Cutting an acyclic C₁₄H₁₆ non-Kekulé diradical into fragments: lower bounds in the Hubbard model

The molecule is C₁₄H₁₆, with the SMILES [CH2]C(=C)C(=C)C(=C)C=CC([CH2])=CC=C. Its 14 carbons, numbered in that order, have one π orbital each, and the 13 bonds are 1–2–3, 4–5, 6–7, 8–9–10–11, 12–13–14, 2–4, 4–6, 6–8 and 10–12. The Hamiltonian is H = −t Σ hᵢⱼ + U Σ nᵢ↑nᵢ↓, where hᵢⱼ = Σσ (c†ᵢσ cⱼσ + h.c.) hops along a bond. Here t = 1 and U = 8, so energies are in units of t.

We bound E₀, the lowest energy of this finite lattice model with 14 π electrons, using interacting pieces of at most six atoms.

Bounds are rounded outwards (lower ones down, upper ones up, after a tiny safety margin that can shift even round values). Gaps and percentages come from the printed numbers.

From above, the best determinant found, which breaks spin symmetry with |n↑ − n↓| up to 0.97, gives −3.187 and a matrix-product state of bond dimension 200 gives E₀ ≤ −4.194, with a hopping energy of −7.93. For a lower bound, put xᵢ = nᵢ − 1 and qᵢ = xᵢ²/2. Since Σxᵢ = 0, the on-site terms equal 8Σqᵢ. If H is cut into pieces, E₀ is at least the sum of their lowest eigenvalues, each taken over all electron numbers N and spins S (Anderson's bound).

Start with the bonds. Each term is shared equally among those of the 13 pieces that contain it. Like pieces share a row.

piece | how many | N, S | energy ≥
−h₁₂ + 8q₁ + (8/3)q₂ | 5 | 2, 0 | −0.66667
−h₂₄ + (8/3)(q₂ + q₄) | 2 | 2, 0 | −1.07037
−h₆₈ + (8/3)q₆ + 4q₈ | 3 | 2, 0 | −0.93675
−h₈₉ + 4(q₈ + q₉) | 2 | 2, 0 | −0.82843
−h₁₃,₁₄ + 4q₁₃ + 8q₁₄ | 1 | 2, 0 | −0.60556

So E₀ ≥ −5×0.66667 − 2×1.07037 − 3×0.93675 − 2×0.82843 − 0.60556 = −10.54676. The pieces' ground states disagree: ⟨q₂⟩ is 0.050 in {1, 2} but 0.111 in {2, 4} (the symmetry-averaged trial state has 0.048). Moving a little of a term to the piece where it contributes the higher energy raises the sum.

The next table tunes the shares, then adds a free-electron piece that spans the whole graph (its minimum is −Σ|one-electron levels|), and then lets overlapping pieces trade terms Sᵢ·Sⱼ, xᵢxⱼ and longer hops that cancel in the sum. A piece that lies inside a larger one is dropped.

pieces | how many | atoms in each | equal | tuned | free piece | trades | gap/hopping energy | seconds
bonds | 13 | 2 | −10.547 | −10.210 | −9.824 | −9.824 | 71% | 2.2
stars (an atom and its neighbours) | 8 | 3–4 | −5.848 | −4.654 | −4.654 | −4.600 | 5.1% | 3.6
connected triples | 16 | 3 | −6.655 | −5.724 | −5.724 | −5.599 | 18% | 6.7
connected sets of four | 20 | 4 | −6.540 | −4.542 | −4.541 | −4.449 | 3.2% | 24
bonds with all their neighbours | 7 | 4–6 | −5.529 | −4.386 | −4.386 | −4.345 | 1.9% | 32

For the bonds with all their neighbours, the three steps remove 86%, 0% and 3% of the equal shares' gap.

Here is a whole certificate on the bonds with all their neighbours, with the shares from the column “tuned” rounded. A piece's slack is its mean in the trial state less its bound.

piece | copies | N, S | energy ≥ | slack
−(h₁₂ + h₂₃) − 0.95h₂₄ − 0.88h₄₅ − 0.44h₄₆ + 8(q₁ + q₃) + 8.01q₂ + 7.14q₄ + 6.96q₅ − 0.09q₆ | 1 | 6, 0 | −1.387 | 0.025
−0.05h₂₄ − 0.12h₄₅ − 0.1h₄₆ − 0.08h₆₇ − 0.04h₆₈ − 0.01q₂ + 0.92q₄ + 1.04q₅ + 0.7q₆ + 0.61q₇ + 0.02q₈ | 1 | 5, 1/2 or 7, 1/2 | −0.128 | 0.006
−0.46h₄₆ − 0.92h₆₇ − 0.96h₆₈ − 0.54h₈₉ − 0.06q₄ + 7.39(q₆ + q₇) + 8.2q₈ + 0.35q₉ | 1 | 5, 1/2 | −0.977 | 0.049
0.03(q₈ + q₉) | 1 | 2, 0 or 2, 1 | −0.001 | 0.003
−0.46h₈₉ − 0.97h₉,₁₀ − 0.94h₁₀,₁₁ − 0.59h₁₀,₁₂ − 0.25q₈ + 7.6q₉ + 7.72q₁₀ + 7.49q₁₁ + 0.82q₁₂ | 1 | 5, 1/2 | −1.006 | 0.065
−0.03h₉,₁₀ − 0.06(h₁₀,₁₁ + h₁₀,₁₂) − 0.02h₁₂,₁₃ + 0.02q₉ + 0.44q₁₀ + 0.51q₁₁ + 0.42q₁₂ − 0.01q₁₃ | 1 | 4, 1 or 6, 1 | −0.059 | 0.006
−0.35h₁₀,₁₂ − 0.98h₁₂,₁₃ − h₁₃,₁₄ − 0.16q₁₀ + 6.76q₁₂ + 8.01q₁₃ + 8q₁₄ | 1 | 4, 0 | −0.837 | 0.047

So E₀ ≥ −1.387 − 0.128 − 0.977 − 0.001 − 1.006 − 0.059 − 0.837 = −4.395. The slacks add up to 0.201, which is this certificate's gap, and 32% of that lies in the piece on {8, 9, 10, 11, 12}. The best entry in the table of all the cuts gives −4.345 ≤ E₀ ≤ −4.194.